Raising a lower bound a few operators at a time: 6 electrons in 6 orbitals of ZnS at 2.70 Å

ZnS, with its nuclei 2.70 Å apart along z. We keep 6 electrons in 6 localized RHF/def2-TZVP orbitals, and freeze the other 40. Filled in the mean field: 1 = σ(Zn–S), 2 = px(S), 3 = py(S). Empty: 4 = px(Zn), 5 = py(Zn), 6 = σ*(Zn–S).

Let a_p and b_p remove an up and a down electron from orbital p, and E_pq = a_p†a_q + b_p†b_q. Then H = Σ h_pq E_pq + ½ Σ (pq|rs) (E_pq E_rs − δ_qr E_ps) is defined by these rounded integrals, with h_pq = h_qp and (pq|rs) = (qp|rs) = (rs|pq). Any others are set to zero. That can drop small repulsion integrals, apart from their mean field, which we add to h. With that and the rounding, this H is only a model of the active space. Energies are in millihartree.
h11 = −1650, h22 = −2045, h33 = −2045, h44 = −1121, h55 = −1121, h66 = −1898, h16 = 336, h24 = 115, h35 = 115
(11|11) = 314, (11|22) = 247, (11|33) = 247, (11|44) = 266, (11|55) = 266, (11|66) = 281, (22|22) = 448, (22|33) = 400, (22|44) = 181, (22|55) = 176, (22|66) = 373, (33|33) = 448, (33|44) = 176, (33|55) = 181, (33|66) = 373, (44|44) = 276, (44|55) = 245, (44|66) = 206, (55|55) = 276, (55|66) = 206, (66|66) = 393
(12|12) = 9, (13|13) = 9, (14|14) = 44, (15|15) = 44, (16|16) = 72, (23|23) = 24, (24|24) = 11, (26|26) = 21, (35|35) = 11, (36|36) = 21, (45|45) = 15, (46|46) = 16, (56|56) = 16
(11|16) = 12, (11|24) = 4, (11|35) = 4, (22|16) = −93, (22|24) = −44, (22|35) = −37, (33|16) = −93, (33|24) = −37, (33|35) = −44, (44|16) = 42, (44|24) = 14, (44|35) = 10, (55|16) = 42, (55|24) = 10, (55|35) = 14, (66|16) = −82, (66|24) = −28, (66|35) = −28
(12|14) = 9, (12|26) = −11, (12|46) = 7, (13|15) = 9, (13|36) = −11, (13|56) = 7, (14|26) = 2, (14|46) = 25, (15|36) = 2, (15|56) = 25, (16|24) = 21, (16|35) = 21, (23|25) = −4, (23|34) = −4, (23|45) = 2, (24|35) = 9, (25|45) = 2, (26|46) = −3, (34|45) = 2, (36|56) = −3

E₀ is the lowest energy of this finite-basis H for 6 electrons with total spin 0. ⟨H⟩ is linear in the moments γ_pq = ⟨E_pq⟩ and Γ(pq|rs) = ⟨E_pq E_rs⟩ − δ_qr γ_ps, the spin-free one- and two-electron reduced density matrices (RDMs). As H is real, we can take the state to be real, with γ_pq = γ_qp and Γ(pq|rs) = Γ(rs|pq) = Γ(qp|sr). Minimizing ⟨H⟩ over all values of the moments that meet a chosen set of necessary conditions is a semidefinite program, and gives a lower bound (the variational 2-RDM method, or bootstrap).

Our operators are the excitations E_pq, the triplet excitations M_pq = √6 b_p†a_q, the singlet pairs S_pq = b_q a_p + b_p a_q, the triplet pairs T_pq = √6 a_q a_p, the hole pairs S† and T†, and c_p = √2 a_p and c†. The square roots only clear fractions. Averaging a state over all directions of its spin leaves γ and Γ unchanged, so we always do so, for trial states too. Then γ and Γ determine the averages of our operators' products. Normal ordering gives
⟨E_pq†E_rs⟩ = δ_pr γ_qs + Γ(qp|rs)
⟨M_pq†M_rs⟩ = 3δ_pr γ_qs − Γ(qp|rs) − 2Γ(qs|rp)
⟨S_pq†S_rs⟩ = Γ(pr|qs) + Γ(ps|qr)
For holes, add 2δ_pq w_rs + 2δ_rs w_pq − δ_ps w_rq − δ_rq w_ps to each Γ(pq|rs), where w = δ − γ.

The N-representability conditions that we impose are:
- Sum rules, two for the number of electrons and one for the total spin: Σ γ_pp = 6, Σ_r Γ(pq|rr) = 5γ_pq and Σ_r Γ(pr|rq) = −γ_pq.
- Box bounds: 0 ≤ γ_pp ≤ 2, 0 ≤ Γ(pp|qq) ≤ 4, and any other γ is within ±1 and Γ within ±2.
- ⟨A†A⟩ ≥ 0 for each single operator A above.
- The square O†O has ⟨O†O⟩ ≥ 0 for every real combination O of the operators in a chosen basis, so that their moment matrix ⟨A†B⟩ is positive semidefinite. It has a block for each type of operator, and the constant 1 counts as type E. Complete blocks give the P (S, T), Q (S†, T†) and G (E, M) conditions.

This H is small enough to diagonalize, so we do that first. To make a trial state, we take the main kets of the exact lowest state, and optimize and round their amplitudes. This trial state, which we don't normalize, gives an upper bound. In its kets, pq creates the singlet pair a_p†b_q† + a_q†b_p†, and pp creates a_p†b_p†.
ψ = 100|11 22 33⟩ − 12|22 33 66⟩ − 10|11 22 66⟩ − 10|11 33 66⟩ − 9|16 22 35⟩ − 9|16 24 33⟩ + 8|11 22 35⟩ + 8|11 24 33⟩ − 7|22 33 44⟩ − 7|22 33 55⟩ − 6|16 22 33⟩ − 3|14 26 33⟩ − 3|15 22 36⟩ − 2|11 22 55⟩ − 2|11 33 44⟩ + 2|22 55 66⟩ + 2|33 44 66⟩ − |11 24 35⟩ + |24 35 66⟩
Its energy is U ≈ −6810.510, and its correlation energy, counted from its first ket, is 33. The orbitals hold 1.90, 1.95, 1.95, 0.04, 0.04 and 0.11 electrons, each rounded separately. By the gap we mean U minus the lower bound, and by a gain or loss a rise or fall of the lower bound. We also solve with complete blocks beforehand, and use that bound and E₀ to judge our progress and decide when to stop.

We start with the operators that come nearest to annihilating ψ, those whose ⟨A†A⟩ in ψ is under 0.1 times its average over all states with this number and spin:
Block E: E14, E15, E21, E23, E24, E25, E26, E31, E32, E34, E35, E36, E44, E45, E54, E55, E64, E65
Block M: all but M11, M12, M13, M23, M32, M41, M42, M43, M46, M51, M52, M53, M56, M61, M62, M63 and M66
Block S: S14, S15, S25, S34, S44, S45, S46, S55, S56
Block S†: S11†, S12†, S13†, S22†, S23†, S25†, S26†, S33†, S34†, S36†
Block T: T14, T15, T16, T24, T35, T45, T46, T56
Block T†: T12†, T13†, T16†, T23†, T24†, T26†, T35†, T36†
Block c: c4, c5
Block c†: c1†, c2†, c3†
The bound is then −9139.

At each step we look for single operators or small groups that would rule out the current minimizer, and shortlist them, mainly by cheap estimates that use ψ. We try each candidate by solving again, and keep the one that raises the bound most per operator. Those that we show or work through are picked afterwards: the winner, and a sample that favours large gains and violations. Choices are made before rounding, and ties or very near ties are broken arbitrarily. Gains, losses and computed bounds follow from the rounded gaps, so a very small gain or loss shows as zero. Moments, matrix entries, weights and other diagnostics are each rounded from unrounded values, so they can disagree in the last digits, or show as zero when small. Numbers are computed in floating point unless they are called proved. Proved bounds are rounded outwards, and the windows between them come from the printed numbers, as do percentages. By the minimizer we mean the optimal moments, taken near their analytic centre if they aren't unique.

The dual solution is a certificate: it writes ⟨H⟩ as the bound plus nonnegative terms, such as weighted squares. A term's slack is its value in ψ, so the slacks add up to the gap and show where the bound, or ψ, falls short. In a tight certificate, an operator's square can therefore have a large weight only if the operator nearly annihilates ψ. A certificate's split into squares isn't unique, so squares that we quote in different places can come from different splits.

Step 1. The gap is 2328. We try 30 candidates, and show 11.
Terms with most slack, taking at most one from each block: 188(2 − Γ(16|66)) has 374; the square of T23 with weight 54 has 307.
(a) The minimizer has Γ(12|62) = 2 (−0.01 in ψ; coefficient −22 in ⟨H⟩, counting every term with this moment), Γ(22|22) = 0 (1.91 in ψ), γ11 = 1.22, γ22 = 1.00, γ66 = 0.79, Γ(11|66) = 1.38 and Γ(16|61) = −0.79. For O = S22† − 0.9 S16†,
⟨O†O⟩ = [4 − 4γ22 + 2Γ(22|22)] + 0.81[2 − γ11 − γ66 + Γ(11|66) + Γ(16|61)] − 3.6Γ(12|62) = 0.00 + 0.47 − 7.20 = −6.73, against 0.17 in ψ.
Adding S16† would constrain Γ(12|62) and Γ(13|63), whose box-bound terms have slack 44 + 44 = 88. It gains 411.
(b) The minimizer has Γ(46|46) = −2 (0.02 in ψ; coefficient 16 in ⟨H⟩), Γ(44|66) = 1.21 (0.02 in ψ), γ44 = 1.00 and Γ(46|64) = −0.06. For O = M46 − 0.9 M64,
⟨O†O⟩ = [3γ66 − 2Γ(44|66) − Γ(46|64)] + 0.81[3γ44 − 2Γ(44|66) − Γ(46|64)] + 5.4Γ(46|46) = 0.01 + 0.52 − 10.80 = −10.27, against 0.5 in ψ.
Adding M46 would constrain Γ(14|64), Γ(16|42), Γ(24|66) and Γ(46|46), whose box-bound terms have slack 100 + 71 + 55 + 32 = 258. It gains 277.
(c) The minimizer has Γ(11|16) = −1.46 (−0.15 in ψ; coefficient 24 in ⟨H⟩), γ16 = 0.63 (−0.14 in ψ; coefficient 672 in ⟨H⟩) and Γ(11|11) = 0.69. For O = M16 − 0.9 M11,
⟨O†O⟩ = [3γ66 − 2Γ(11|66) − Γ(16|61)] + 0.81[3γ11 − 3Γ(11|11)] − 1.8[3γ16 − 3Γ(11|16)] = 0.40 + 1.29 − 11.29 = −9.60, against 0.1 in ψ.
Adding M11 would constrain Γ(11|24), Γ(11|35), Γ(12|41) and Γ(13|51), whose box-bound terms have slack 83 + 83 + 43 + 43 = 252. It gains 479.
Gains from other candidates: E33 → 224; E61 → 202; M12 → 262; M41 → 290; M56 → 277; M66 → 479; S11 and S66 → 322; S16 → 184.
We keep M11, which flips the spin in σ(Zn–S).

Step 2. The gap is 1849. We try 30 candidates, and show 10.
Slack in each block or other part of the certificate, leaving out any that rounds to zero: box bounds 1416, single operators 402, E 2, M 20, S 1, S† 5, T† 3.
(a) The minimizer has Γ(46|46) = −2 (0.02 in ψ; coefficient 16 in ⟨H⟩), Γ(44|66) = 1.26 (0.02 in ψ), γ44 = 1, γ66 = 0.76 and Γ(46|64) = −0.24. For O = M46 − 0.9 M64,
⟨O†O⟩ = [3γ66 − 2Γ(44|66) − Γ(46|64)] + 0.81[3γ44 − 2Γ(44|66) − Γ(46|64)] + 5.4Γ(46|46) = 0.00 + 0.58 − 10.80 = −10.22, against 0.5 in ψ.
Adding M46 would constrain Γ(14|64), Γ(16|42), Γ(24|66) and Γ(46|46), whose box-bound terms have slack 100 + 71 + 54 + 32 = 257. It gains 222.
(b) The minimizer has Γ(16|42) = −2 (0.03 in ψ; coefficient 42 in ⟨H⟩), Γ(16|16) = −2 (−0.21 in ψ; coefficient 72 in ⟨H⟩), Γ(16|24) = −2 (−0.28 in ψ; coefficient 42 in ⟨H⟩), γ11 = 1.24, Γ(16|61) = −0.53 and Γ(24|42) = −0.59. For O = E16 + E24 + 0.9 E61,
⟨O†O⟩ = [γ66 + Γ(16|61)] + [γ44 + Γ(24|42)] + 0.81[γ11 + Γ(16|61)] + 2Γ(16|42) + 1.8Γ(16|16) + 1.8Γ(16|24) = 0.23 + 0.41 + 0.58 − 4.00 − 3.60 − 3.60 = −9.98, against 0.9 in ψ.
Adding E16 and E61 would constrain Γ(16|16), Γ(16|24), Γ(16|35), Γ(16|42) and Γ(16|53), whose box-bound terms have slack 129 + 72 + 72 + 71 + 71 = 415. They gain 509, and separately they gain 171 and 180.
Gains from other candidates: the constant → 223; M41 → 221; M42 → 57; M51 → 221; M61 → 126; M63 → 149; S16 → 183; S66† → 183.
We keep E16 and E61. The new certificate has E61 in the square of E61 + 0.95 E44 + 0.95 E55 + 0.83 E16 + …, with weight 43, and its cross terms with E61 supply all of the coefficient 72 of Γ(16|16) in ⟨H⟩.

Step 3. The gap is 1340. We try 33 candidates, and show 8.
Terms with most slack: the square of T23 with weight 25 has 142; 50(2 + Γ(14|64)) has 100; 50(2 + Γ(15|65)) has 100.
(a) The minimizer has Γ(46|46) = −2 (0.02 in ψ; coefficient 16 in ⟨H⟩), Γ(44|66) = 1.86 (0.02 in ψ), γ44 = 1.00, γ66 = 0.94 and Γ(46|64) = −0.94. For O = M46 − M64,
⟨O†O⟩ = [3γ66 − 2Γ(44|66) − Γ(46|64)] + [3γ44 − 2Γ(44|66) − Γ(46|64)] + 6Γ(46|46) = 0.04 + 0.22 − 12.00 = −11.74, against 0.5 in ψ.
Adding M46 would constrain Γ(14|64), Γ(24|66) and Γ(46|46), whose box-bound terms have slack 100 + 44 + 32 = 176. It gains 161.
(b) The minimizer has Γ(24|66) = 2 (0.02 in ψ; coefficient −56 in ⟨H⟩), Γ(24|42) = 0.41, Γ(24|44) = −0.29, Γ(44|44) = 0 and Γ(66|66) = 0.29. For O = E66 − 0.8 E44 − 0.7 E24,
⟨O†O⟩ = [γ66 + Γ(66|66)] + 0.64[γ44 + Γ(44|44)] + 0.49[γ44 + Γ(24|42)] − 1.6Γ(44|66) − 1.4Γ(24|66) + 1.12Γ(24|44) = 1.23 + 0.64 + 0.69 − 2.98 − 2.80 − 0.32 = −3.54, against 0.18 in ψ.
Adding E66 would constrain Γ(24|66) and Γ(35|66), whose box-bound terms have slack 44 + 44 = 88. It gains 230.
(c) The minimizer has Γ(12|62) = 2 (−0.01 in ψ; coefficient −22 in ⟨H⟩), Γ(22|22) = 0 (1.91 in ψ), γ11 = 1.07, γ22 = 0.99, Γ(11|66) = 0.65 and Γ(16|61) = 0.61. For O = S22† − 0.9 S16†,
⟨O†O⟩ = [4 − 4γ22 + 2Γ(22|22)] + 0.81[2 − γ11 − γ66 + Γ(11|66) + Γ(16|61)] − 3.6Γ(12|62) = 0.04 + 1.01 − 7.20 = −6.15, against 0.17 in ψ.
Adding S16† would constrain Γ(12|62) and Γ(13|63), whose box-bound terms have slack 44 + 44 = 88. It gains 84.
Gains from other candidates: E22, E53 and E66 → 390; E33 → 176; M41 → 195; M62 → 92; S11 → 160.
We keep E66, which counts the electrons in σ*(Zn–S). The new certificate has E66 in the square of E44 + E55 + 0.88 E61 − 0.66 E66 + 0.64 E24 + …, with weight 44, and its cross terms with E66 supply −36 of the coefficient −56 of Γ(24|66) in ⟨H⟩.

Step 4. The gap is 1110. We try 29 candidates, and show 11.
(a) The minimizer has Γ(13|63) = 2 (−0.01 in ψ; coefficient −22 in ⟨H⟩), γ11 = 1.20, γ33 = 1, Γ(11|33) = 1.70, Γ(13|31) = −0.40, Γ(33|66) = 1.29 and Γ(36|63) = −0.39. For O = M31 + M63,
⟨O†O⟩ = [3γ11 − 2Γ(11|33) − Γ(13|31)] + [3γ33 − 2Γ(33|66) − Γ(36|63)] − 6Γ(13|63) = 0.60 + 0.81 − 12.00 = −10.59, against 5.8 in ψ.
Adding M63 would constrain Γ(13|63), Γ(36|36) and Γ(15|36), whose box-bound terms have slack 44 + 38 + 8 = 90. It gains 77.
(b) The minimizer has Γ(14|14) = −2 (−0.13 in ψ; coefficient 44 in ⟨H⟩), Γ(14|64) = −2 (0.01 in ψ; coefficient 50 in ⟨H⟩), Γ(11|16) = −1.57 (−0.15 in ψ; coefficient 24 in ⟨H⟩), Γ(11|11) = 0.41, Γ(11|66) = 2.06, Γ(16|61) = −0.77 and Γ(44|44) = 0.01. For O = S44 + 0.9 S11 + 0.8 S16,
⟨O†O⟩ = 2Γ(44|44) + 1.62Γ(11|11) + 0.64[Γ(11|66) + Γ(16|61)] + 3.6Γ(14|14) + 3.2Γ(14|64) + 2.88Γ(11|16) = 0.02 + 0.66 + 0.83 − 7.20 − 6.40 − 4.52 = −16.61, against 2.2 in ψ.
Adding S11 and S16 would constrain Γ(14|64), Γ(15|65), Γ(14|14) and Γ(15|15), whose box-bound terms have slack 100 + 100 + 82 + 82 = 364. They gain 403, and separately they gain 153 and 166.
(c) The minimizer has γ44 = 0.64, Γ(11|44) = 0.08, Γ(14|41) = −0.02, Γ(44|66) = 0.98 and Γ(46|64) = −0.52. For O = M64 − 0.8 M41,
⟨O†O⟩ = [3γ44 − 2Γ(44|66) − Γ(46|64)] + 0.64[3γ11 − 2Γ(11|44) − Γ(14|41)] + 4.8Γ(14|64) = 0.48 + 2.21 − 9.60 = −6.91, against 3.7 in ψ.
Adding M41 would constrain Γ(14|64), Γ(14|14), Γ(11|24) and Γ(14|26), whose box-bound terms have slack 100 + 82 + 36 + 8 = 226. It gains 177.
Gains from other candidates: E11 → 182; M13 → 130; M41 and M46 → 240; M51 and M56 → 240; M62 → 77; S11 → 153; S16 → 166; S16† → 112.
We keep S11 and S16. The new certificate has S11 in the square of S16 + 0.88 S11 + 0.75 S44 + 0.75 S55, with weight 17, and its cross terms with S11 supply all of the coefficient 44 of Γ(15|15) in ⟨H⟩.

In tables, O combines the new operators, and perhaps some already in the basis, so that its square has a negative average at the minimizer.

Step 5. The gap is 707. We try 30 candidates, and show 8.
Slack by part: box bounds 422, single operators 182, E 57, M 5, S 32, S† 6, T 2, T† 1.
The off-diagonal moments that lower the minimizer's energy most, relative to ψ, are Γ(16|22) = 0.75 (−0.25 in ψ; coefficient −186 in ⟨H⟩), Γ(16|33) = 0.75 (−0.25 in ψ; coefficient −186 in ⟨H⟩), Γ(22|35) = 2 (0.31 in ψ; coefficient −74 in ⟨H⟩) and Γ(24|33) = 2 (0.31 in ψ; coefficient −74 in ⟨H⟩).
add | O | ⟨O†O⟩ | in ψ | gain
E11, E22, E53 | E35 + E53 − 0.9 E22 + 0.7 E11 | −17 | 1.9 | 364
E33 | E24 − 0.8 E33 | −2.5 | 2.0 | 75
M13 | M13 + 0.8 M36 | −8.1 | 0.35 | 116
M62 | M21 + M62 | −9.5 | 5.8 | 73
M63 | M31 + M63 | −9.5 | 5.8 | 73
S33 | S33 + 0.9 S55 | −6.5 | 3.7 | 64
S66 | S44 + 0.9 S66 | −4.8 | 0.19 | 56
S16† | S16† − S22† | −7.6 | 0.19 | 88
We keep E11, E22 and E53. To see why E11 and E22 go together, note that E11|11 22 33⟩ = E22|11 22 33⟩. So this ket of ψ is annihilated by E11 − E22. Its square averages to 0.16 in ψ, against 3.8 for E11 alone. The new certificate has E22 in the square of E22 − 0.94 E11 − 0.93 E55 − 0.63 E61 − 0.49 E16 + …, with weight 29, and its cross terms with E22 supply −65 of the coefficient −186 of Γ(16|22) in ⟨H⟩.

Step 6. The gap is 343. We try 26 candidates, and show 12.
Terms with most slack: 22(2 − Γ(12|62)) has 44; 22(2 − Γ(13|63)) has 44; 21(2 + Γ(26|26)) has 38.
(a) The minimizer has Γ(56|56) = −2 (0.02 in ψ; coefficient 16 in ⟨H⟩), γ55 = 0.25, γ66 = 0.80 and Γ(56|65) = −0.19. For O = E65 + 0.9 E56,
⟨O†O⟩ = [γ55 + Γ(56|65)] + 0.81[γ66 + Γ(56|65)] + 1.8Γ(56|56) = 0.06 + 0.49 − 3.60 = −3.05, against 0.17 in ψ.
Adding E56 would constrain Γ(56|56), whose box-bound term has slack 32. It gains 28.
(b) The minimizer has Γ(13|63) = 2 (−0.01 in ψ; coefficient −22 in ⟨H⟩), Γ(33|33) = 0.54 (1.91 in ψ), γ11 = 1.66, γ33 = 1.27, Γ(11|66) = 1.14 and Γ(16|61) = −0.22. For O = S33† − 0.9 S16†,
⟨O†O⟩ = [4 − 4γ33 + 2Γ(33|33)] + 0.81[2 − γ11 − γ66 + Γ(11|66) + Γ(16|61)] − 3.6Γ(13|63) = 0.00 + 0.37 − 7.20 = −6.83, against 0.17 in ψ.
Adding S16† would constrain Γ(12|62) and Γ(13|63), whose box-bound terms have slack 44 + 44 = 88. It gains 85.
Gains from other candidates: E46 → 35; E62 → 81; M13 → 49; M62 → 79; M63 → 75; S22, S33 and S66 → 238; S66 → 70; S16†, S44† and S66† → 226; S44† → 21; S66† → 85.
We keep S16†, which puts a singlet pair into σ(Zn–S) and σ*(Zn–S). The new certificate has S16† in the square of S22† + S33† − 0.8 S16† − 0.08 S11†, with weight 6.8, and its cross terms with S16† supply all of the coefficient −22 of Γ(13|63) in ⟨H⟩.

Step 7. The gap is 257.8. We try 25 candidates, and show 12.
(a) The minimizer has Γ(36|36) = −2 (−0.18 in ψ; coefficient 21 in ⟨H⟩), Γ(33|33) = 0.46 (1.91 in ψ), γ66 = 0.83 (0.11 in ψ), γ33 = 1.23 and Γ(66|66) = 0.29. For O = S33† + 0.9 S66†,
⟨O†O⟩ = [4 − 4γ33 + 2Γ(33|33)] + 0.81[4 − 4γ66 + 2Γ(66|66)] + 3.6Γ(36|36) = 0.00 + 1.02 − 7.20 = −6.18, against 2.4 in ψ.
Adding S66† would constrain Γ(26|26) and Γ(36|36), whose box-bound terms have slack 38 + 38 = 76. It gains 88.8.
(b) The minimizer has Γ(56|56) = −2 (0.02 in ψ; coefficient 16 in ⟨H⟩) and Γ(55|55) = 0.16. For O = S55 + S66,
⟨O†O⟩ = 2Γ(55|55) + 2Γ(66|66) + 4Γ(56|56) = 0.32 + 0.58 − 8.00 = −7.10, against 0.22 in ψ.
Adding S66 would constrain Γ(46|46) and Γ(56|56), whose box-bound terms have slack 32 + 32 = 64. It gains 71.3.
(c) The minimizer has Γ(15|36) = −2 (0.06 in ψ; coefficient 4 in ⟨H⟩), γ11 = 1.64, γ55 = 0.27, Γ(11|66) = 1.18, Γ(16|35) = −0.42, Γ(16|61) = −0.23, Γ(33|55) = 0.14 and Γ(35|53) = 0.11. For O = M35 − 0.8 M61,
⟨O†O⟩ = [3γ55 − 2Γ(33|55) − Γ(35|53)] + 0.64[3γ11 − 2Γ(11|66) − Γ(16|61)] + 1.6[2Γ(15|36) + Γ(16|35)] = 0.42 + 1.79 − 7.07 = −4.86, against 3.2 in ψ.
Adding M61 would constrain Γ(14|26) and Γ(15|36), whose box-bound terms have slack 8 + 8 = 16. It gains 19.3.
Gains from other candidates: E33 → 33.8; E42 → 30.4; E46 → 36.7; E63 → 21.3; M42 → 29.0; M56 → 27.8; M63 → 40.6; S44† → 22.5; S56† → 8.1.
We keep S66†, which puts a singlet pair into σ*(Zn–S).

Step 8. The gap is 169.0. We try 24 candidates, and show 9.
Slack by part: box bounds 103, single operators 10, E 29, M 3, S 15, S† 8, T† 1.
Terms with most slack: 16(2 + Γ(46|46)) has 32; 16(2 + Γ(56|56)) has 32; 11(2 + Γ(24|24)) has 22.
(a) The minimizer has Γ(24|24) = −2 (−0.04 in ψ; coefficient 11 in ⟨H⟩), γ22 = 1.56, γ44 = 0.49, Γ(22|22) = 1.29 and Γ(44|44) = 0.18. For O = S22† + 0.8 S44†,
⟨O†O⟩ = [4 − 4γ22 + 2Γ(22|22)] + 0.64[4 − 4γ44 + 2Γ(44|44)] + 3.2Γ(24|24) = 0.34 + 1.54 − 6.40 = −4.52, against 2.4 in ψ.
Adding S44† would constrain Γ(46|46) and Γ(24|24), whose box-bound terms have slack 32 + 22 = 54. It gains 52.5.
(b) The minimizer has Γ(56|56) = −2 (0.02 in ψ; coefficient 16 in ⟨H⟩), γ55 = 0.25, γ66 = 0.69, Γ(55|66) = 0.31 and Γ(56|65) = −0.20. For O = M65 − 0.9 M56,
⟨O†O⟩ = [3γ55 − 2Γ(55|66) − Γ(56|65)] + 0.81[3γ66 − 2Γ(55|66) − Γ(56|65)] + 5.4Γ(56|56) = 0.33 + 1.34 − 10.80 = −9.13, against 0.42 in ψ.
Adding M56 would constrain Γ(56|56), whose box-bound term has slack 32. It gains 27.5.
(c) The minimizer has Γ(55|55) = 0.16 and Γ(66|66) = 0.37. For O = S55 + 0.9 S66,
⟨O†O⟩ = 2Γ(55|55) + 1.62Γ(66|66) + 3.6Γ(56|56) = 0.32 + 0.60 − 7.20 = −6.28, against 0.19 in ψ.
Adding S66 would constrain Γ(46|46) and Γ(56|56), whose box-bound terms have slack 32 + 32 = 64. It gains 67.1.
Gains from other candidates: E46 → 36.9; E56 → 27.7; M42 → 27.7; M46 → 29.2; M62 → 7.9; M63 → 7.2.
We keep S66, which takes a singlet pair from σ*(Zn–S). Since S66 takes an electron from the nearly empty σ*(Zn–S), it nearly annihilates ψ, and its square averages to only 0.13 there. The new certificate has S66 in the square of S44 + S55 + 0.81 S16 + 0.26 S66 + …, with weight 15, and its cross terms with S66 supply all of the coefficient 16 of Γ(46|46) in ⟨H⟩.

Step 9. The gap is 101.9. We try 24 candidates, and show 11.
Slack by part: box bounds 38, single operators 10, E 29, M 3, S 14, S† 7, T† 1.
Terms with most slack: 11(2 + Γ(24|24)) has 22; the square of E55 + 0.97 E44 + 0.87 E16 + 0.76 E24 + … with weight 40 has 21.
(a) The minimizer has Γ(24|24) = −2 (−0.04 in ψ; coefficient 11 in ⟨H⟩), γ22 = 1.51, γ44 = 0.55, Γ(22|44) = 0.44 and Γ(24|42) = 0.03. For O = M24 − 0.8 M42,
⟨O†O⟩ = [3γ44 − 2Γ(22|44) − Γ(24|42)] + 0.64[3γ22 − 2Γ(22|44) − Γ(24|42)] + 4.8Γ(24|24) = 0.74 + 2.32 − 9.60 = −6.54, against 3.5 in ψ.
Adding M42 gains 27.5.
(b) For O = E24 + 0.8 E42,
⟨O†O⟩ = [γ44 + Γ(24|42)] + 0.64[γ22 + Γ(24|42)] + 1.6Γ(24|24) = 0.58 + 0.99 − 3.20 = −1.63, against 1.3 in ψ.
Adding E42 gains 32.8.
(c) The minimizer has γ35 = 0.408 (0.15 in ψ; coefficient 230 in ⟨H⟩), γ44 = 0.551 (0.04 in ψ), γ33 = 1.21, γ55 = 0.246, Γ(35|35) = −0.25, Γ(35|44) = 0.026, Γ(35|53) = 0.130 and Γ(44|44) = 0.18. For O = E35 + 0.5 E44 + 0.4 E53 − 0.8,
⟨O†O⟩ = [γ55 + Γ(35|53)] + 0.25[γ44 + Γ(44|44)] + 0.16[γ33 + Γ(35|53)] + 0.64 + 1.4Γ(35|44) + 0.8Γ(35|35) − 2.24γ35 − 0.8γ44 = 1.413 (diagonal) − 1.518 (cross terms) = −0.105, against 0.62 in ψ.
Adding the constant gains 29.2.
Gains from other candidates: E33 → 29.2; M41 → 4.6; M61 → 15.0; M62 → 8.1; S12 → 12.5; S22 → 21.4; S24 → 7.4; S44† → 23.9.
We keep E42, which moves an electron from px(S) to px(Zn).

If a square averages to −v at the minimizer, forcing it up to zero should raise the bound by about kv²/2, where k is its stiffness. A new operator often gains more than that, since it allows other squares too. One extra solve gives the stiffness of every square: 1/k = gᵀ(∇²Φ)⁻¹g, where g is the gradient of that average with respect to the independent moments, and Φ = −μ Σ log det is the interior-point solver's barrier, summed over the blocks and scalar inequalities, at the central path's point with μ = gap/200. These estimates can be a poor guide, so we leave them out at steps where box bounds account for much of the gap, and out of a step's table, or its set of worked examples, if that has an estimate far above the gap.

Step 10. The gap is 69.1. We try 25 candidates, and show 8.
Terms with most slack: the square of E55 + 0.94 E16 + 0.91 E44 − 0.74 E22 + … with weight 41 has 14; the square of S44 + 0.96 S55 + 0.77 S16 + 0.68 S11 + … with weight 16 has 14; 4.0(2 + Γ(14|26)) has 8.
(a) The minimizer has Γ(15|36) = −2 (0.06 in ψ; coefficient 4 in ⟨H⟩), γ11 = 1.74, γ55 = 0.24, Γ(11|66) = 0.89, Γ(16|35) = −0.48, Γ(16|61) = −0.27, Γ(33|55) = 0.14 and Γ(35|53) = 0.14. For O = M35 − 0.7 M61,
⟨O†O⟩ = [3γ55 − 2Γ(33|55) − Γ(35|53)] + 0.49[3γ11 − 2Γ(11|66) − Γ(16|61)] + 1.4[2Γ(15|36) + Γ(16|35)] = 0.30 + 1.82 − 6.27 = −4.15, against 2.5 in ψ.
Adding M61 would give the enlarged matrix the lowest eigenvalue −4.3, whose eigenvector's square has stiffness 8.1, which suggests a gain of 75, except that a gain can't exceed the gap. It gains 14.9.
(b) The minimizer has γ44 = 0.352 (0.04 in ψ), γ55 = 0.235 (0.04 in ψ), Γ(11|11) = 1.59 (1.85 in ψ), γ11 = 1.738, Γ(11|44) = 0.27, Γ(11|55) = 0.18, Γ(44|44) = 0.21, Γ(44|55) = 0.00 and Γ(55|55) = 0.13. For O = E11 + 0.8 E44 + 0.8 E55 − 2.1,
⟨O†O⟩ = [γ11 + Γ(11|11)] + 0.64[γ44 + Γ(44|44)] + 0.64[γ55 + Γ(55|55)] + 4.41 + 1.6Γ(11|44) + 1.6Γ(11|55) − 4.2γ11 + 1.28Γ(44|55) − 3.36γ44 − 3.36γ55 = 8.33 (diagonal) − 8.55 (cross terms) = −0.22, against 0.093 in ψ.
Adding the constant would give eigenvalue −0.17 and stiffness 430, so we expect 6.2. It gains 28.8.
Gains from other candidates: M53 → 8.9; M62 → 5.3; S13 → 8.1; S44† → 4.6; S46† → 7.1; S56† → 8.5.
We keep the constant.

Step 11. The gap is 40.3. We try 24 candidates, and show 9.
Terms with most slack: 4.0(2 + Γ(14|26)) has 8; 4.0(2 + Γ(15|36)) has 8.
(a) The minimizer has Γ(15|36) = −2 (0.06 in ψ; coefficient 4 in ⟨H⟩), Γ(11|33) = 3.67, Γ(13|31) = −1.81, Γ(16|35) = −0.31, Γ(55|66) = 0.12 and Γ(56|65) = −0.04. For O = S56 + 0.7 S13,
⟨O†O⟩ = [Γ(55|66) + Γ(56|65)] + 0.49[Γ(11|33) + Γ(13|31)] + 1.4[Γ(15|36) + Γ(16|35)] = 0.08 + 0.91 − 3.23 = −2.24, against 0.64 in ψ.
Adding S13 would constrain Γ(15|36), whose box-bound term has slack 8.2. It gains 7.7.
(b) The minimizer has Γ(14|26) = −2 (0.06 in ψ; coefficient 4 in ⟨H⟩), γ11 = 1.87, γ44 = 0.10, Γ(11|66) = 0.05, Γ(16|24) = −0.31, Γ(16|61) = 0.05, Γ(22|44) = 0.05 and Γ(24|42) = 0.04. For O = M24 − 0.6 M61,
⟨O†O⟩ = [3γ44 − 2Γ(22|44) − Γ(24|42)] + 0.36[3γ11 − 2Γ(11|66) − Γ(16|61)] + 1.2[2Γ(14|26) + Γ(16|24)] = 0.16 + 1.97 − 5.17 = −3.04, against 1.8 in ψ.
Adding M61 would constrain Γ(14|26) and Γ(15|36), whose box-bound terms have slack 8.2 + 8.2 = 16.4. It gains 16.3.
Gains from other candidates: E63 → 7.9; M42 → 6.6; M62 → 6.9; S24† → 1.1; S46† → 7.6; S56† → 7.6; T46† → 3.4.
We keep M61, which moves an electron from σ(Zn–S) to σ*(Zn–S) and flips its spin. Note that M16|22 33 66⟩ = −M61|11 22 33⟩. These kets have amplitudes −12 and 100 in ψ, so they cancel in M16 − 0.12 M61. Its square averages to 0.017 in ψ, against 0.092 for M16 alone. The new certificate has M61 in the square of M16 − 0.71 M44 − 0.71 M55 + 0.32 M35 − 0.27 M61 + …, with weight 11, and its cross terms with M61 supply all of the coefficient 4 of Γ(15|36) in ⟨H⟩.

Step 12. The gap is 23.95. We try 29 candidates, and show 6.
Terms with most slack: the square of E11 + 0.96 E16 + 0.88 E44 − 2.05 + … with weight 96 has 6; the square of S44 + S55 + 0.48 S16 + 0.42 S11 + … with weight 26 has 6; the square of T16† + 0.03 T24† + 0.03 T35† with weight 42 has 2.4.
Off the diagonal, the energy is lowered most by Γ(16|16) = −0.38 (−0.21 in ψ; coefficient 72 in ⟨H⟩), Γ(14|14) = −0.32 (−0.13 in ψ; coefficient 44 in ⟨H⟩), Γ(15|15) = −0.32 (−0.13 in ψ; coefficient 44 in ⟨H⟩) and Γ(16|22) = −0.21 (−0.25 in ψ; coefficient −186 in ⟨H⟩).
add | lowest eigenvector of the enlarged matrix | eigenvalue −v | eigenvector's square in ψ | k | kv²/2 | gain
E46 | 0.6 E46 + 0.6 E21 − 0.4 E26 − 0.1 E64 + … | −0.054 | 0.057 | 140 | 0.20 | 0.31
E51 | 0.8 E15 + 0.5 E31 + 0.3 E36 + 0.2 E51 + … | −0.071 | 0.034 | 290 | 0.73 | 1.19
M13 | 0.8 M31 + 0.5 M13 − 0.3 M15 + 0.1 M36 + … | −0.080 | 0.075 | 54 | 0.17 | 0.20
M41, M62 | 0.6 M14 + 0.5 M26 − 0.4 M21 + 0.3 M64 + … | −0.25 | 0.063 | 25 | 0.78 | 1.04
S22, S24, S33, S35 | 0.8 S66 − 0.3 S24 − 0.3 S35 + 0.2 S44 + … | −0.23 | 0.084 | 1.2 | 0.03 | 5.29
S55† | 0.7 S11† + 0.6 S33† + 0.2 S66† + 0.2 S55† + … | −0.15 | 0.12 | 49 | 0.55 | 1.21
We keep S22, S24, S33 and S35. The new certificate has S22 in the square of S66 + 0.4 S44 + 0.29 S11 + 0.12 S22 + …, with weight 19, and its cross terms with S22 supply 9.3 of the coefficient 21 of Γ(26|26) in ⟨H⟩.

Step 13. The gap is 18.66. We try 30 candidates, and show 10.
add | eigenvector | −v | in ψ | k | kv²/2 | gain
E12 | 0.7 E64 + 0.6 E12 + 0.2 E14 − 0.2 E21 + … | −0.072 | 0.043 | 130 | 0.34 | 0.37
E41 | 0.7 E14 + 0.6 E21 + 0.2 E64 + 0.2 E41 + … | −0.050 | 0.028 | 270 | 0.34 | 0.54
E51 | 0.7 E15 + 0.6 E31 + 0.2 E65 + 0.2 E51 + … | −0.050 | 0.028 | 270 | 0.34 | 0.54
M41 | 0.7 M14 − 0.6 M21 + 0.3 M26 − 0.2 M41 + … | −0.15 | 0.11 | 24 | 0.27 | 0.41
M51 | 0.7 M15 − 0.6 M31 + 0.3 M36 − 0.2 M51 + … | −0.15 | 0.11 | 24 | 0.27 | 0.41
M51, M63 | 0.7 M15 + 0.5 M36 − 0.4 M31 − 0.2 M51 + … | −0.24 | 0.064 | 21 | 0.60 | 0.84
S24†, S44†, S55† | 0.9 S11† + 0.4 S24† + 0.2 S66† + 0.2 S44† + … | −0.17 | 0.058 | 120 | 1.7 | 2.49
S44†, S55† | 0.9 S11† + 0.2 S66† − 0.1 S16† + 0.1 S44† + … | −0.13 | 0.062 | 300 | 2.5 | 2.02
T12, T26 | 0.8 T14 + 0.5 T26 + 0.1 T46 − 0.1 T12 | −0.12 | 0.025 | 62 | 0.45 | 0.45
T26 | 0.9 T14 + 0.5 T26 + 0.08 T46 | −0.051 | 0.088 | 51 | 0.07 | 0.08
We keep S44† and S55†.

Step 14. The gap is 16.64. We try 33 candidates, and show 7.
Off the diagonal, the energy is lowered most by Γ(16|16) = −0.36 (−0.21 in ψ; coefficient 72 in ⟨H⟩), Γ(14|14) = −0.25 (−0.13 in ψ; coefficient 44 in ⟨H⟩), Γ(15|15) = −0.25 (−0.13 in ψ; coefficient 44 in ⟨H⟩) and Γ(16|22) = −0.224 (−0.251 in ψ; coefficient −186 in ⟨H⟩).
Gains from some candidates: E41 → 0.48; M13 → 0.18; M41 → 0.37; M51 and M63 → 0.93; S35† → 0.47; T12 and T26 → 0.66; T14† and T46† → 0.65.
A larger group can help where its members can't. So when progress is slow, we may also add many of a block's operators at once, and repeatedly drop those that the certificate needs least. Of the groups along the way that are small enough for one step (never over 14) and keep over 15% of the gain that the pruning starts with, we take the one that gains most per operator. Blocks that are hardly violated or lack fewer than four operators are left out. A dash means that the operators added gain too little to be worth pruning, or that pruning left no such group.
block | lowest eigenvalue if complete | missing operators | gain from all | group left by pruning | its gain | per operator
E | −0.14 | 11 | 6.02 | E12, E13, E33, E41, E51 | 3.89 | 0.78
M | −0.24 | 15 | 4.63 | M41, M51, M62, M63 | 3.63 | 0.91
S | −0.029 | 5 | 0.63 | – | – | –
S† | −0.10 | 7 | 1.75 | S24†, S35†, S46†, S56† | 1.69 | 0.42
T | −0.13 | 7 | 4.00 | T12, T13, T26, T36 | 3.89 | 0.97
T† | −0.14 | 7 | 3.93 | T14†, T15†, T46†, T56† | 3.88 | 0.97
We keep T12, T13, T26 and T36.

With 25 operators added, the bound is −6823.26 and the gap is 12.75. We stop here to keep the program small.

To judge what completing one block would gain, we can add up kv²/2 over the negative eigenvectors that it would have at the last minimizer:
block | lowest eigenvalue | Σ kv²/2 | gain
E | −0.078 | 0.66 | 2.33
M | −0.21 | 1.4 | 2.05
S | −0.027 | 0.12 | 0.49
S† | −0.11 | 1.3 | 1.58
T | −0.010 | <0.01 | 0.11
T† | −0.010 | <0.01 | 0.06
Completing every block, which gives all of P, Q and G, would leave a gap of 7.01. Adding the T1 and T2 conditions as well, ⟨O†O + OO†⟩ ≥ 0 for every cubic O, would leave 1.340.

The sum-of-squares certificate for the conditions that we chose, rounded to rational numbers and verified in exact arithmetic, proves E₀ ≥ −6823.26. These are some of its main squares:
weight | operator | slack
91 | E16 + 0.85 E44 + 0.85 E55 − 1.61 + … | 3.3
40 | S44 + 0.3 S16 + 0.26 S24 + 0.19 S11 + … | 1.0
39 | S55 + 0.26 S16 + 0.26 S35 + 0.16 S11 + … | 0.7
30 | S11† + 0.15 S66† + 0.12 S16† + 0.11 S44† + … | 1.0
19 | T15 + 0.55 T36 − 0.13 T13 − 0.09 T56 | 0.6
13 | S33† + 0.74 S22† − 0.43 S16† + 0.28 S66† + … | 0.4
Since S44 takes an electron from the nearly empty px(Zn), it nearly annihilates ψ, and its square averages to only 0.020 there.

With the trial state, we have proved −6823.26 ≤ E₀ ≤ −6810.51, a window of 12.75, or 39% of ψ's correlation energy. Our earlier diagonalization gave E₀ ≈ −6811.34, so the lower bound is off by 11.92 and the upper by 0.83.